He₆¹¹⁺ as a pentagonal pyramid: a lower bound from the local energy of a combination of Slater functions

An electron moves around these fixed nuclei, with positions (x, y, z) in bohr:
  1: charge 2 at (0, 0, 0.92)
  2: charge 2 at (1.7, 0, −0.18)
  3: charge 2 at (0.53, 1.62, −0.18)
  4: charge 2 at (−1.38, 1, −0.18)
  5: charge 2 at (−1.38, −1, −0.18)
  6: charge 2 at (0.53, −1.62, −0.18)
E is the ground-state energy. In atomic units, without the constant repulsion between the nuclei, H = −∇²/2 + V, where V is the sum over the nuclei of −(charge)/(distance from the nucleus). Write Δ for ∇².
A variational calculation with many Gaussians gives E ≈ −7.236 (computed). The task is to prove a lower bound without a basis set.

Terms that are alike share a coefficient, and are written as sums:
  Σ is over all the nuclei
  Σ_A is over nucleus 1
  Σ_B is over nuclei 2, 3, 4, 5 and 6
  Σ_K is over the pairs (1, 2), (1, 3), (1, 4), (1, 5) and (1, 6), 2.0 apart
  Σ_L is over the pairs (2, 3), (2, 6), (3, 4), (4, 5) and (5, 6), 2.0 apart
  Σ_T is over the triples (1, 2, 3), (1, 2, 6), (1, 3, 4), (1, 4, 5) and (1, 5, 6)
Inside a sum, a, b and d are the electron's distances from the first, second and third nucleus. So |∇a| = 1 and Δa = 2/a, and c = ∇a·∇b is the cosine of the angle between the directions to the two nuclei. Also r² = x² + y² + z².

For a positive function P, which may have cusps but no kink across a surface, the local energy of φ = P is
  W = Hφ/φ = V − ΔP/(2P).
For any state ψ, integration by parts gives ⟨ψ|H − W|ψ⟩ = ∫|∇ψ − ψ∇φ/φ|²/2 ≥ 0, so E ≥ inf W (Barta's inequality). If P is a linear combination of fixed functions, W ≥ a given bound is one linear constraint on the coefficients for each point, so the best bound comes from linear programs, and needs no integrals. Only a few constraints are active. Adding a multiple of f to P changes W at the rate ((V − W)f − Δf/2)/P. The sum of these rates, weighted by the active constraints' Lagrange multipliers, is the rate at which the best bound starts to change, so it gives the coefficient's sign. The exception is an f that outgrows P far away, as a negative coefficient would then make P negative. Limits are for ε → 0⁺. Where W diverges, the constraint is that its leading coefficient is not negative, and the rates are those of that coefficient. The rates use the printed coefficients. Multipliers and optimized values are only computed. The multipliers add up to 1, apart from those where W diverges, and negligible ones are left out. “Proved” means that P > 0 and W ≥ the bound were verified for all configurations by interval arithmetic on boxes, with 1/r as a coordinate far away, and with each pole bounded through its coefficient. Proved bounds are rounded down, and the gaps and their percentages come from the bounds and E as printed.

Far away, W tends to −k²/2 if P falls off as exp(−kr), so the bound can only approach E if k ≤ √(−2E) ≈ 3.80. Start with equal orbitals on all the nuclei, P = Σ(exp(−3.5a)). At a nucleus, W has a pole with coefficient 3.5/P minus the charge. For one nucleus of each kind:
  nucleus 1: P ≈ 1.004, coefficient 1.486
  nucleus 2: P ≈ 1.003, coefficient 1.490
No pole is negative, and E ≥ −11.2 is proved, which leaves a gap of 4.0 to the computed E. W is lowest at (0, 0, −0.4), 1.3 from nucleus 1, which is constraint (1).

Each new term comes from a scan of simple ones, with exponents and constants sized from the variational calculation. Every candidate in turn is added, with all the coefficients roughly optimized, and is set aside if that fails or makes them very large. One of the rest is picked by how close its bound comes to the computed E, with a penalty for a long formula. The other candidates shown are sampled afterwards, favouring those that gain, but leaving out any that beat it or nearly tie. Pairs of the candidates shown are tried too, though some may be skipped. A pair is kept only if it looks clearly better than those tried that include the term picked and have no tiny coefficient. The search also tries dropping a term that it added earlier. These tries are reported only when they are adopted.

Round 1. About 80 candidates are tried for a term βf, including these:
  f = Σ_L(ab exp(−3a − 3b)), Δf = Σ_L((2a/b + 2b/a − 6a(2 + c) − 6b(2 + c) + 2c + 18ab(1 + c)) exp(−3a − 3b)).
  f = Σ_A(a exp(−6a)), Δf = Σ_A((2/a − 24 + 36a) exp(−6a)).
  f = Σ_L(b² exp(−3.5a) + a² exp(−3.5b)), Δf = Σ_L((6 − 7b²/a + 12.25b² − 14bc) exp(−3.5a) + (6 − 7a²/b + 12.25a² − 14ac) exp(−3.5b)). It outgrows P far away, so β ≥ 0.
  f = Σ_K(exp(−2.8a − 0.7b)), Δf = Σ_K((−5.6/a − 1.4/b + 0.49(17 + 8c)) exp(−2.8a − 0.7b)).
  f = Σ_B(exp(−6a)), Δf = Σ_B((36 − 12/a) exp(−6a)).
  f = Σ_K((a + b) exp(−1.75a − 1.75b)), Δf = Σ_K((2/a − 3.5(a + b)/a + 2/b − 3.5(a + b)/b − 7(1 + c) + 6.125(1 + c)(a + b)) exp(−1.75a − 1.75b)). It outgrows P far away, so β ≥ 0.
With all the coefficients optimized again:
  f | rate at (1) | best β | bound
  Σ_L(ab exp(−3a − 3b)) | −0.017 | no gain (meaning under about 1% of what is left to gain)
  Σ_A(a exp(−6a)) | −0.12 | −3.0 | −10.8
  Σ_L(b² exp(−3.5a) + a² exp(−3.5b)) | 0.049 | no gain
  Σ_K(exp(−2.8a − 0.7b)) | 3.3 | 23 | −10.0
  Σ_B(exp(−6a)) | −0.081 | no gain
  Σ_K((a + b) exp(−1.75a − 1.75b)) | 12 | 6.5 | −8.1
Keep Σ_K((a + b) exp(−1.75a − 1.75b)), so that P = Σ(exp(−3.5a)) + β Σ_K((a + b) exp(−1.75a − 1.75b)).
With β = 6.5, E ≥ −8.12 is proved, which leaves a gap of 0.88.
At the optimum, the active constraints are:
  (1) (1.3, 0.9, −0.7), 1.1 from nucleus 2: multiplier 0.87
  (2) (0, 0, 1.07), 0.15 from nucleus 1: multiplier 0.13

Round 2. About 80 candidates are tried for a term γf, including these:
  f = Σ_K(exp(−1.75a − 1.75b)), Δf = Σ_K((−3.5/a − 3.5/b + 6.125(1 + c)) exp(−1.75a − 1.75b)).
  f = Σ_K(exp(−3.5b)/(2 + a)), Δf = Σ_K((−7/(b(2 + a)) + 12.25/(2 + a) − 2/(a(2 + a)²) + 7c/(2 + a)² + 2/(2 + a)³) exp(−3.5b)).
  f = Σ_B(a³ exp(−3.5a)), Δf = Σ_B((12a − 28a² + 12.25a³) exp(−3.5a)). It outgrows P far away, so γ ≥ 0.
  f = Σ_L(ab exp(−1.75a − 1.75b)), Δf = Σ_L((2a/b + 2b/a − 3.5a(2 + c) − 3.5b(2 + c) + 2c + 6.125ab(1 + c)) exp(−1.75a − 1.75b)). It outgrows P far away, so γ ≥ 0.
  f = Σ_A(a² exp(−3.5a)), Δf = Σ_A((6 − 21a + 12.25a²) exp(−3.5a)). It outgrows P far away, so γ ≥ 0.
  f = Σ_B(a exp(−6a)), Δf = Σ_B((2/a − 24 + 36a) exp(−6a)).
  f = Σ_K(ab exp(−3a − 3b)), Δf = Σ_K((2a/b + 2b/a − 6a(2 + c) − 6b(2 + c) + 2c + 18ab(1 + c)) exp(−3a − 3b)).
With all the coefficients optimized again:
  f | rates at (1), (2) | weighted sum | best γ | bound
  Σ_K(exp(−1.75a − 1.75b)) | −0.021, −0.11 | −0.033 | −5.5 | −7.97
  Σ_K(exp(−3.5b)/(2 + a)) | −0.092, −0.0089 | −0.081 | −2.5 | −7.91
  Σ_B(a³ exp(−3.5a)) | 1.0, −0.16 | 0.85 | 0.53 | −7.91
  Σ_L(ab exp(−1.75a − 1.75b)) | 0.57, −0.076 | 0.49 | 1.5 | −7.83
  Σ_A(a² exp(−3.5a)) | −0.0050, −0.53 | −0.073 | no gain
  Σ_B(a exp(−6a)) | −0.097, −0.00037 | −0.084 | −1.5 | −7.98
  Σ_K(ab exp(−3a − 3b)) | −0.0035, −0.014 | −0.0049 | −56 | −7.92
Keep Σ_L(ab exp(−1.75a − 1.75b)), so that P = Σ(exp(−3.5a)) + β Σ_K((a + b) exp(−1.75a − 1.75b)) + γ Σ_L(ab exp(−1.75a − 1.75b)).
With γ = 1.5 and β = 3, E ≥ −7.84 is proved, which leaves a gap of 0.60.
At the optimum, the active constraints are:
  (1) (0, 0, 1.46), 0.54 from nucleus 1: multiplier 0.75
  (2) (0, 0, −0.6), 1.5 from nucleus 1: multiplier 0.25

Round 3. So far k = 3.5. Try other values in P = Σ(exp(−ka)) + β Σ_K((a + b) exp(−0.5ka − 0.5kb)) + γ Σ_L(ab exp(−0.5ka − 0.5kb)), optimizing the coefficients for each:
  k = 2.7: −7.94
  k = 3: −7.83
  k = 3.3: −7.75
  k = 3.5: −7.83
  k = 3.8: −8.28
Keep k = 3.3, so that P = Σ(exp(−3.3a)) + β Σ_K((a + b) exp(−1.65a − 1.65b)) + γ Σ_L(ab exp(−1.65a − 1.65b)).
With γ = 0.8 and β = 3, E ≥ −7.76 is proved, which leaves a gap of 0.52.
At the optimum, the active constraints are:
  (1) (1.17, 0.21, −0.38), 0.60 from nucleus 2: multiplier 0.57
  (2) (0, 0, 0.62), 0.30 from nucleus 1: multiplier 0.43

Round 4. About 80 candidates are tried for a term δf, including these:
  f = Σ_L(b exp(−3.3a) + a exp(−3.3b)), Δf = Σ_L((2/b − 6.6b/a + 10.89b − 6.6c) exp(−3.3a) + (2/a − 6.6a/b + 10.89a − 6.6c) exp(−3.3b)).
  f = Σ_K(exp(−3.3a)/(2 + b)), Δf = Σ_K((−6.6/(a(2 + b)) + 10.89/(2 + b) − 2/(b(2 + b)²) + 6.6c/(2 + b)² + 2/(2 + b)³) exp(−3.3a)).
  f = Σ_L(b² exp(−3.3a) + a² exp(−3.3b)), Δf = Σ_L((6 − 6.6b²/a + 10.89b² − 13.2bc) exp(−3.3a) + (6 − 6.6a²/b + 10.89a² − 13.2ac) exp(−3.3b)).
  f = Σ_T((a + b + d) exp(−1.1a − 1.1b − 1.1d)).
With all the coefficients optimized again:
  f | rates at (1), (2) | weighted sum | best δ | bound
  Σ_L(b exp(−3.3a) + a exp(−3.3b)) | −1.8, −0.22 | −1.1 | −0.12 | −7.66
  Σ_K(exp(−3.3a)/(2 + b)) | −0.039, 0.65 | 0.26 | 0.73 | −7.70
  Σ_L(b² exp(−3.3a) + a² exp(−3.3b)) | −5.2, −0.40 | −3.1 | −0.036 | −7.68
  Σ_T((a + b + d) exp(−1.1a − 1.1b − 1.1d)) | 0.176, −0.214 | 0.0083 | no gain
Keep Σ_L(b exp(−3.3a) + a exp(−3.3b)), so that P = Σ(exp(−3.3a)) + β Σ_K((a + b) exp(−1.65a − 1.65b)) + γ Σ_L(ab exp(−1.65a − 1.65b)) + δ Σ_L(b exp(−3.3a) + a exp(−3.3b)).
With δ = −0.12, γ = 0.43 and β = 2.6, E ≥ −7.67 is proved, which leaves a gap of 0.43.
At the optimum, the active constraints are:
  (1) (0, 0, 0.57), 0.35 from nucleus 1: multiplier 0.57
  (2) (0, 0, −0.65), 1.6 from nucleus 1: multiplier 0.39
  (3) (2.3, 0, −0.4), 0.64 from nucleus 2: multiplier 0.04

Round 5. About 70 candidates are tried for a term ηf, including these:
  f = Σ_K(exp(−1.65a − 3.3b)), Δf = Σ_K((−3.3/a − 6.6/b + 2.7225(5 + 4c)) exp(−1.65a − 3.3b)).
  f = Σ_K((a − b)² exp(−1.65a − 1.65b)), Δf = Σ_K((4(a − b)/a − 3.3(a − b)²/a − 4(a − b)/b − 3.3(a − b)²/b + 4(1 − c) + 5.445(1 + c)(a − b)²) exp(−1.65a − 1.65b)).
  f = Σ_A(exp(−6a)), Δf = Σ_A((36 − 12/a) exp(−6a)).
  f = Σ_T((a + b + d) exp(−1.1a − 1.1b − 1.1d)).
  f = Σ_L(ab exp(−3a − 3b)).
With all the coefficients optimized again:
  f | rates at (1), (2), (3) | weighted sum | best η | bound
  Σ_K(exp(−1.65a − 3.3b)) | −0.0086, −0.024, −0.078 | −0.017 | −1.7 | −7.63
  Σ_K((a − b)² exp(−1.65a − 1.65b)) | 0.65, −0.14, 0.00099 | 0.32 | 0.23 | −7.62
  Σ_A(exp(−6a)) | −0.48, −0.0052, −0.000017 | −0.28 | −0.13 | −7.63
  Σ_T((a + b + d) exp(−1.1a − 1.1b − 1.1d)) | −0.173, 0.206, −0.0108 | −0.019 | −0.42 | −7.65
  Σ_L(ab exp(−3a − 3b)) | −0.0021, −0.0078, −0.0042 | −0.0044 | −1.9 | −7.65
Keep Σ_K((a − b)² exp(−1.65a − 1.65b)), so that P = Σ(exp(−3.3a)) + β Σ_K((a + b) exp(−1.65a − 1.65b)) + γ Σ_L(ab exp(−1.65a − 1.65b)) + δ Σ_L(b exp(−3.3a) + a exp(−3.3b)) + η Σ_K((a − b)² exp(−1.65a − 1.65b)).
With η = 0.2, δ = −0.12, γ = 1 and β = 3, E ≥ −7.63 is proved, which leaves a gap of 0.39.

Round 6. About 70 candidates are tried for a term ζf, including these:
  f = Σ_K(exp(−3.3a)/(2 + b)).
  f = Σ_K(a² exp(−3.3b)), Δf = Σ_K((6 − 6.6a²/b + 10.89a² − 13.2ac) exp(−3.3b)).
  f = Σ_K(exp(−1.65a − 1.65b)), Δf = Σ_K((−3.3/a − 3.3/b + 5.445(1 + c)) exp(−1.65a − 1.65b)).
  f = Σ_L(exp(−3.3a − 1.65b) + exp(−1.65a − 3.3b)), Δf = Σ_L((−6.6/a − 3.3/b + 2.7225(5 + 4c)) exp(−3.3a − 1.65b) + (−3.3/a − 6.6/b + 2.7225(5 + 4c)) exp(−1.65a − 3.3b)).
  f = Σ_L(exp(−3a − 3b)), Δf = Σ_L((−6/a − 6/b + 18 + 18c) exp(−3a − 3b)).
  f = Σ_B(exp(−3.3a)/(2 + a)), Δf = Σ_B((−6.6/(a(2 + a)) + 10.89/(2 + a) − 2/(a(2 + a)²) + 6.6/(2 + a)² + 2/(2 + a)³) exp(−3.3a)).
  f = z exp(−3.3√(2 + r²))/(2 + r²), Δf = (−16.5z/((2 + r²)√(2 + r²)) − 10z/(2 + r²)² + 10.89r²z/(2 + r²)² + 16.5r²z/((2 + r²)²√(2 + r²)) + 8r²z/(2 + r²)³) exp(−3.3√(2 + r²)).
With all the coefficients optimized again:
  f | best ζ | bound
  Σ_K(exp(−3.3a)/(2 + b)) | no gain
  Σ_K(a² exp(−3.3b)) | 0.035 | −7.61
  Σ_K(exp(−1.65a − 1.65b)) | −2.1 | −7.53
  Σ_L(exp(−3.3a − 1.65b) + exp(−1.65a − 3.3b)) | −0.84 | −7.60
  Σ_L(exp(−3a − 3b)) | −5.0 | −7.60
  Σ_B(exp(−3.3a)/(2 + a)) | −0.42 | −7.61
  z exp(−3.3√(2 + r²))/(2 + r²) | −3.3 | −7.58
Keep Σ_K(exp(−1.65a − 1.65b)), so that P = Σ(exp(−3.3a)) + β Σ_K((a + b) exp(−1.65a − 1.65b)) + γ Σ_L(ab exp(−1.65a − 1.65b)) + δ Σ_L(b exp(−3.3a) + a exp(−3.3b)) + η Σ_K((a − b)² exp(−1.65a − 1.65b)) + ζ Σ_K(exp(−1.65a − 1.65b)).
With ζ = −2.1, η = 0.7, δ = −0.12, γ = 1 and β = 4.3, E ≥ −7.54 is proved, which leaves a gap of 0.30.

In all, P = Σ(exp(−3.3a)) + 4.3 Σ_K((a + b) exp(−1.65a − 1.65b)) + Σ_L(ab exp(−1.65a − 1.65b)) − 0.12 Σ_L(b exp(−3.3a) + a exp(−3.3b)) + 0.7 Σ_K((a − b)² exp(−1.65a − 1.65b)) − 2.1 Σ_K(exp(−1.65a − 1.65b))
gives E ≥ −7.54. The gap is 4.2% of the binding energy, −E.